Casimir bounds for Mn₈ as a fan of 6 triangles

Sites 1, 2, 3, 5, 6, 7, 8 are Mn³⁺ (s = 2); site 4 is Mn²⁺ (s = 5/2). H = Σ J Sᵢ·Sⱼ over 13 bonds (model values, cm⁻¹):
J = 20 on 1–8, 7–8
J = 12 on 2–3, 5–6
J = 10 on 1–2, 2–8, 3–8, 4–8, 5–8, 6–7, 6–8
J = −2 on 3–4, 4–5
Bound E₀, the lowest of its 468,750 energies, by splitting H into solvable pieces.

Bounds are rounded outwards (lower ones down, upper ones up). Gaps, the slack and its shares come from the printed numbers.

If H is a sum of pieces, E₀ is at least the sum of their lowest eigenvalues. S(A) sums the spins on the sites A, so S(A)² = Σ s(s+1) + 2Σ Sᵢ·Sⱼ. Two such spins of sizes a and b, coupled to c (written a ⊗ b → c), have S(A)·S(B) = [c(c+1) − a(a+1) − b(b+1)]/2. Images are under (1 7)(2 6)(3 5).

Minimizing each bond, E₀ ≥ −6×10×2×(2 + 1) − 2×20×2×(2 + 1) − 2×12×2×(2 + 1) − 2×2×2×(5/2) − 10×2×(5/2 + 1) = −834. That would need S₈·S(1…7) = −6×6 − 7 = −43, below its minimum −31.

A star is a site with some of its neighbours. A linear program shares the couplings among stars:
  10 S₈·S(1,3,5,7) ≥ −10×2×(8 + 1) = −180
  10 S₂·S(1,3,8) ≥ −10×2×(6 + 1) = −140; likewise S₆·S(5,7,8)
  10 S₈·S(1,4,7) ≥ −10×2×(13/2 + 1) = −150
  2 S₂·S₃ ≥ −2×2×(2 + 1) = −12; likewise S₅·S₆
  −2 S₃·S₄ ≥ −2×2×(5/2) = −10; likewise S₄·S₅
Pairs in several pieces get their full J: 2×10 = 20 on 1–8; 10 + 2 = 12 on 2–3 (and pairs equivalent by symmetry). So E₀ ≥ −180 − 2×140 − 150 − 2×12 − 2×10 = −654. No weights do better: ⟨Sᵢ·Sⱼ⟩ = −4 on 1–2, 2–8, 3–8, 5–8, 6–7, 6–8; −5 on 1–8, 4–8, 7–8; −6 on 2–3, 5–6; 5 on 3–4, 4–5 obeys all such inequalities at this energy. But it makes S(2,3,8)² = 18 + 2×(−6 − 2×4) = −10, below its minimum 0.

Adding triangles:
  4 S₈·S(1,3,4,5,7) ≥ −4×2×(21/2 + 1) = −92
  6 S₈·S(1,4,7) ≥ −6×2×(13/2 + 1) = −90
  2 S(1,2,8)² ≥ 0; likewise S(6,7,8)²
  6 S₂·S(1,3) ≥ −6×2×(4 + 1) = −60; likewise S₆·S(5,7)
  3 S(2,3,8)² ≥ 0; likewise S(5,6,8)²
  6 S₈·S(1,7) ≥ −6×2×(4 + 1) = −60
  −2 S₃·S₄ ≥ −2×2×(5/2) = −10; likewise S₄·S₅
Pairs in several pieces get their full J: 6 + 4 = 10 on 1–2, 2–8, 3–8, 4–8; 2×6 + 2×4 = 20 on 1–8; 2×6 = 12 on 2–3 (and pairs equivalent by symmetry). Subtract the squares' s(s+1) terms, 30×6 = 180. So E₀ ≥ −92 − 90 − 2×60 − 60 − 2×10 − 180 = −562. Bicliques such as S(1,3)·S(2,8) gain nothing.

S(A)², S(B)² and S(A)·S(B) commute, so mixed pieces are solvable too, bonded or not:
  5 S₈·S(1,2,3,4,7) + 0.7 S(1,2,3,4,7)² is least at 2 ⊗ 13/2 → 9/2: 5×(−15) + 0.7×48.75 = −40.875 [2 images]
  5 S₈·S(1,2,3,7) + S(1,2,3,7)² is least at 2 ⊗ 5 → 3: 5×(−12) + 30 = −30 [2 images]
  −3.4 S₁·S(5,6,7) + 1.2 S(5,6,7)² is least at 2 ⊗ 2 → 4: −3.4×4 + 1.2×6 = −6.4 [2 images]
  −1.4 S₄·S(1,2,3) + 0.6 S(1,2,3)² is least at 5/2 ⊗ 2 → 9/2: −1.4×5 + 0.6×6 = −3.4 [2 images]
  −S₄·S(1,3,5) ≥ −(5/2)×6 = −15; likewise S₄·S(3,5,7)
  3 S₂·S(1,3) − 3.5 S(1,3)² is least at 2 ⊗ 4 → 2: 3×(−10) − 3.5×20 = −100 [2 images]
  −0.4 S₁·S₄ ≥ −0.4×2×(5/2) = −2; likewise S₄·S₇
  2 S₂·S₃ ≥ −2×2×(2 + 1) = −12; likewise S₅·S₆
Pairs in several pieces get their full J: 3 + 2.4 + 2 + 1.4 + 1.2 = 10 on 1–2; 2.4 + 2 + 1.4 + 1.2 − 7 = 0 on 1–3; 2×1.4 − 0.4 − 1 − 1.4 = 0 on 1–4; 2 + 1.4 − 3.4 = 0 on 1–5, 1–6; 2×2 + 2×1.4 − 2×3.4 = 0 on 1–7; 4×5 = 20 on 1–8; 3 + 2.4 + 2×2 + 1.4 + 1.2 = 12 on 2–3; 1.4 − 1.4 = 0 on 2–4; 2×5 = 10 on 2–8, 3–8, 4–8; 1.4 − 2×1 − 1.4 = −2 on 3–4 (and pairs equivalent by symmetry). Subtract the squares' s(s+1) terms, 10.4×6 + 1.4×8.75 = 74.65. So E₀ ≥ −2×40.875 − 2×30 − 2×6.4 − 2×3.4 − 2×15 − 2×100 − 2×2 − 2×12 − 74.65 = −494.

Any state's mean energy bounds E₀ from above. A collinear state with 2, 6, 8 down frustrates 2–8, 6–8 and gives −2×80 − 50 − 2×48 − 4×40 − 2×10 + 2×40 = −406. In a coupled state Sᵢ acts as gᵢS(A) (projection theorem), with g = 1 at first. Joining A to B adds the energy K times the product S(A)·S(B), where K = Σ J gᵢgⱼ over the bonds between them:
  Align S(1,3) to 4: g = 1/2.
  Align S(5,7) to 4: g = 1/2.
  S(5,7) with S₆, 4 ⊗ 2 → 2: product (6 − 20 − 6)/2 = −10, K = 12×(1/2) + 10×(1/2) = 11, energy −110; g scales by (20 − 10)/6 = 5/3 and −2/3.
  S(1,3) with S₂, 4 ⊗ 2 → 2: product (6 − 20 − 6)/2 = −10, K = 10×(1/2) + 12×(1/2) = 11, energy −110; g scales by (20 − 10)/6 = 5/3 and −2/3.
  S₄ with S(5,6,7), 5/2 ⊗ 2 → 9/2: product (24.75 − 8.75 − 6)/2 = 5, K = −2×(5/6) = −5/3, energy −25/3; g scales by (8.75 + 5)/24.75 = 5/9 and 4/9.
  S(1,2,3) with S(4,5,6,7), 2 ⊗ 9/2 → 13/2: product (48.75 − 6 − 24.75)/2 = 9, K = −2×(5/9)×(5/6) = −25/27, energy −25/3; g scales by (6 + 9)/48.75 = 4/13 and 9/13.
  S(1…7) with S₈, 13/2 ⊗ 2 → 9/2: product (24.75 − 48.75 − 6)/2 = −15, K = 2×20×(10/39) + 2×10×(−8/39) + 2×10×(10/39) + 10×(5/13) = 590/39, energy −2950/13.
So E₀ ≤ −2×110 − 2×25/3 − 2950/13 = −18080/39, with S = 9/2.

method | certified E₀ | relative gap to −473.78
13 bonds | ≥ −834.00 | 76%
+ 142 stars | ≥ −654.00 | 38%
+ 6 triangles | ≥ −562.00 | 19%
+ 5 bicliques | ≥ −562.00 | 19%
16 pieces as above | ≥ −494.00 | 4.3%
SDP, ⟨O†O⟩ ≥ 0 for O linear in the spins (16 moments, <0.1 s) | ≥ −605.44 | 28%
SDP, O quadratic (230 moments, 0.1 s) | ≥ −474.45 | 0.14%
collinear | ≤ −406.00 | 14%
coupled | ≤ −463.58 | 2.2%
matrix-product state (80 multiplets kept, S = 9/2, 0.9 s) | ≤ −473.78 | 0

Uncertified ⟨Sᵢ·Sⱼ⟩, averaged over images, in the matrix-product state (coupled state in brackets): −4.60 (−5.00) on 1–2, −4.55 (−3.85) on 1–8, −5.19 (−5.00) on 2–3, 3.54 (3.08) on 2–8, 4.49 (4.17) on 3–4, −3.76 (−3.85) on 3–8, −5.27 (−5.77) on 4–8. The last split's slack, −473.78 + 494 = 20.22, divides among its pieces by how far their means in that state (from unrounded correlations) exceed their minima:
piece | mean | minimum | share with images
5 S₈·S(1,2,3,7) + S(1,2,3,7)² | −26.86 | −30 | 31%
2 S₂·S₃ | −10.4 | −12 | 16%
−S₄·S(1,3,5) | −13.7 | −15 | 13%
5 S₈·S(1,2,3,4,7) + 0.7 S(1,2,3,4,7)² | −39.6 | −40.875 | 13%
3 S₂·S(1,3) − 3.5 S(1,3)² | −98.73 | −100 | 13%
−3.4 S₁·S(5,6,7) + 1.2 S(5,6,7)² | −5.34 | −6.4 | 10%
−1.4 S₄·S(1,2,3) + 0.6 S(1,2,3)² | −3.04 | −3.4 | 4%
−0.4 S₁·S₄ | −1.89 | −2 | 1%
Rounding makes the shares total 101%.